CH₃ torsion in N-chloromethylamine: the A–E splitting

The CH₃ group of N-chloromethylamine (SMILES CNCl) turns about its C–N bond. In cm⁻¹, on 2π-periodic functions,

H = −6.11 d²/dφ² + V, V = 1377(1 − cos 3φ)/2 − 5(1 − cos 6φ)/2.

V was fitted to MP2/def2-TZVPP energies along a relaxed scan, and F = 6.11 comes from the reduced moment of inertia; the rounded numbers define H.

H mixes the waves exp(imφ) only within a class of m modulo 3. Let E_A and E_E be the lowest levels for m ≡ 0 and m ≡ 1, and bound δ = E_E − E_A. All claims are about this model, not about experiment.

Bounds, including derived ones, are rounded outwards (lower ones down, upper ones up). Widths, ratios and the difference of two Ritz values come from the printed numbers.

With c = cos 3φ, V = 683.5 − 688.5c + 5c² ≥ 0. The positive function exp(bc) has local energy Hψ/ψ = V + 54.99(bc − b²(1 − c²)). At b = 2.36 that is 377.2277 − 558.7236c + 311.2723c², least at c = 0.897, so by Barta's inequality both levels are at least 126.50.

In plane waves the diagonal is 6.11m² + 686, and m is coupled to m ± 3 by −344.25 and to m ± 6 by 1.25. For E_E keep the 5 waves m = −5, −2, 1, 4, 7, whose diagonal entries are 838.75, 710.44, 692.11, 783.76, 985.39. The lowest eigenvector of this block is about (0.276, 0.554, 0.628, 0.437, 0.179), and gives E_E ≤ 149.8.

Since V ≥ 0 and E_E ≤ 149.8, on the omitted waves H − E_E is at least the diagonal matrix 6.11m² − 149.8, which is 241.24 at m = −8, 461.2 at m = 10, 589.51 at m = −11 and 882.79 at m = 13, and larger beyond. Eliminating them (a Schur complement) therefore takes at most Σₘ H_am H_mb/(6.11m² − 149.8) from the block, as a matrix in a and b. The corners lose 344.25²/241.24 + 1.25²/589.51 = 491.25 at m = −5 and 344.25²/461.2 + 1.25²/882.79 = 256.96 at m = 7; the off-diagonal entries beside them lose −1.78 and −0.933, and the diagonal loses 0.00648 at m = −2 and 0.00339 at m = 4. With 48 subtracted from its diagonal, the lowered block has the positive pivots 299.5, 270.8, 210.2, 177.1, 23. So E_E ≥ 48.

Keeping more waves of least |m| in each class gives (fewer than 3 do not bound δ, and are left out):

waves | E_A | E_E | δ | width/final δ | time
3 | ≤ 226.5 | ≤ 231.4 | no bound | – | 4 ms
5 | [94.0, 147.4] | [48, 149.8] | [−100, 56] | 2.6×10⁷ | 20 ms
7 | [131.8, 134.5] | [130.9, 135.0] | [−3.6, 3.2] | 1200000 | 30 ms
9 | [133.164, 133.259] | [133.13, 133.30] | [−0.13, 0.14] | 46000 | 50 ms
11 | [133.1974, 133.1995] | [133.1967, 133.2010] | [−0.0028, 0.0036] | 1100 | 70 ms
13 | [133.197971, 133.197998] | [133.197968, 133.198032] | [−3.0×10⁻⁵, 6.1×10⁻⁵] | 15 | 90 ms
15 | [133.19797662, 133.19797685] | [133.19798245, 133.19798305] | [5.60×10⁻⁶, 6.43×10⁻⁶] | 0.14 | 100 ms
17 | [133.1979766640, 133.1979766652] | [133.1979825590, 133.1979825626] | [5.8938×10⁻⁶, 5.8986×10⁻⁶] | 0.00081 | 100 ms
19 | [133.197976664156, 133.197976664161] | [133.197982559572, 133.197982559587] | [5.895411×10⁻⁶, 5.895431×10⁻⁶] | 3.4×10⁻⁶ | 200 ms

With 3 waves the omitted floor, 219.96 at |m| = 6, is not above the rounded upper bound 226.5, so E_A has no Schur bound. Barta's bound misses E_A by 6.7, or 1100000 times δ, and the Schur bound overtakes it with 7 waves. The two levels' brackets separate with 15 waves. The difference of two Ritz values is no bound: with 13 waves it is 3.4×10⁻⁵. For N-chloromethylamine the splitting is 176.73 to 176.75 kHz, 9.65×10⁻⁷ of the free rotor's value 6.11 cm⁻¹.

Changing one thing at a time:

change | waves | E_A | δ | lower end/5.895411×10⁻⁶
CD₃ (F = 3.45) | 23 | [100.73, 100.74] | [6.994×10⁻⁹, 6.995×10⁻⁹] | 0.00119
CT₃ (F = 2.55) | 27 | [86.839, 86.840] | [8.531×10⁻¹¹, 8.532×10⁻¹¹] | 1.45×10⁻⁵
cos 6φ term dropped | 19 | [134.05, 134.06] | [5.70656×10⁻⁶, 5.70660×10⁻⁶] | 0.968
coefficient 1377 lowered to 1200 | 17 | [123.99, 124.00] | [2.007×10⁻⁵, 2.008×10⁻⁵] | 3.40
coefficient 1377 raised to 1600 | 19 | [143.98, 143.99] | [1.389×10⁻⁶, 1.390×10⁻⁶] | 0.236

Without the term in cos 6φ H is Mathieu's operator with q = 1377/54.99 ≈ 25.0409. The deep-well formula 329.94·√(2/π)·q^(3/4)·exp(−4√q) gives 5.975×10⁻⁶, which is 1.05 times the certified 5.70656×10⁻⁶.

Gaps and ratios use the printed bounds unless stated. Intermediate decimals and uncertified values are each rounded from full precision. The final splitting is the row with 19 waves.